Young-diagram inequalities for the SU(5) diamond chain

For each n ∈ ℤ, the sites aₙ, bₙ and cₙ have five states (colours), P swaps two sites, and

H = Σₙ [P(aₙ, bₙ) + P(aₙ, cₙ) + P(bₙ, aₙ₊₁) + P(cₙ, aₙ₊₁) + P(bₙ, cₙ)].

Bound the ground-state energy per cell, e, in exact rationals.

Bounds and percentage ranges are rounded outwards (lower ends down, upper ends up), but values after ≈ are rounded to the nearest. The gap and percentages come from the printed bounds.

Averaged over n, let x = ⟨P(aₙ, bₙ) + P(aₙ, cₙ) + P(bₙ, aₙ₊₁) + P(cₙ, aₙ₊₁)⟩/4 and y = ⟨P(bₙ, cₙ)⟩, so that e = 4x + y. A block here is two groups of sites, with one coupling inside each and one between them. The sum P(A) of all swaps in a group equals Σ(column − row) over the boxes of its Young diagram, which has at most five rows and is written by row lengths. The swaps across are P(A; B) = P(A ∪ B) − P(A) − P(B), and α⊗β → γ gives the diagrams of A, B and A ∪ B. A block's lowest level, averaged over its images under the lattice's symmetries, is a linear inequality on the means, and a linear program combines these.

Single bonds give x ≥ −1 and y ≥ −1, so e ≥ −4 − 1 = −5. Such blocks of three, four, five or six gain nothing in x and y alone.

Bring in the uncoupled p = ⟨P(aₙ, aₙ₊₁)⟩, which must cancel in the end:
- 2P(a₁, a₂; b₁) − P(a₁, a₂) is least for [11]⊗[1] → [111], at 2(−3 + 1) − (−1) = −3, tied with [2]⊗[1] → [21], so 4x − p ≥ −3.
- P(a₁, b₁, c₁, b₂, c₂; a₂) is least for [2111]⊗[1] → [21111], at −9 + 5 = −4, so 4x + p ≥ −4.
Then e = (1/2)(4x − p) + (1/2)(4x + p) + y ≥ −3/2 − 2 − 1 = −9/2 = −4.5. An optimal point is x = −7/8, y = −1, p = −1/2.

All two-group blocks of up to six among seven consecutive sites (ordered a₁, b₁, c₁, a₂, …), with 9 unknowns, give e ≥ −49/11 ≈ −4.4545 from 6 inequalities, a separate certificate that is not printed. The uncoupled p was picked with hindsight, by trying subsets of the means in this program's certificate.

From above, take products of antisymmetrized blocks. A swap is −1 inside one, and between blocks its mean is the chance of equal colours. Periods of 1, 2, 3 and 4 cells were searched.
- Single sites, repeated every cell: give colour 1 to a₁, colour 2 to b₁ and colour 3 to c₁. Then x = 0 and y = 0, so e ≤ 0.
- Pairs, repeated every four cells: antisymmetrize a₁b₁ in colours {1, 2}, c₁a₂ in colours {3, 4}, b₂c₂ in colours {1, 2}, a₃b₃ in colours {3, 4}, c₃a₄ in colours {1, 2} and b₄c₄ in colours {3, 4}. Then x = (−4×1 + 12×0)/16 = −1/4 and y = (2×0 − 2×1)/4 = −1/2, so e ≤ −3/2 = −1.5.
- Up to five sites, repeated every three cells: antisymmetrize a₁b₁c₁a₂ in colours {1, 2, 3, 4} and b₂c₂a₃b₃c₃ in a singlet. Then x = (−8×1 + 4×1/5)/12 = −3/5 and y = −1, so e ≤ −17/5 = −3.4.

Numerically, weighted clusters of 7 sites certify e ≥ −4.269 (0.1 s for the best cluster tried), and a matrix-product state of bond dimension 32 certifies e ≤ −3.863 (29 s). The gap between the rational bounds −49/11 (from all two-group blocks) and −17/5 is 1.05, about 22% of the best upper bound's depth below the infinite-temperature energy of 1. By the numerical bounds, the rational lower bound's own error is 17 to 57% of that gap.

The matrix-product state has x = −0.717, y = −0.996 and p = −0.169 (uncertified).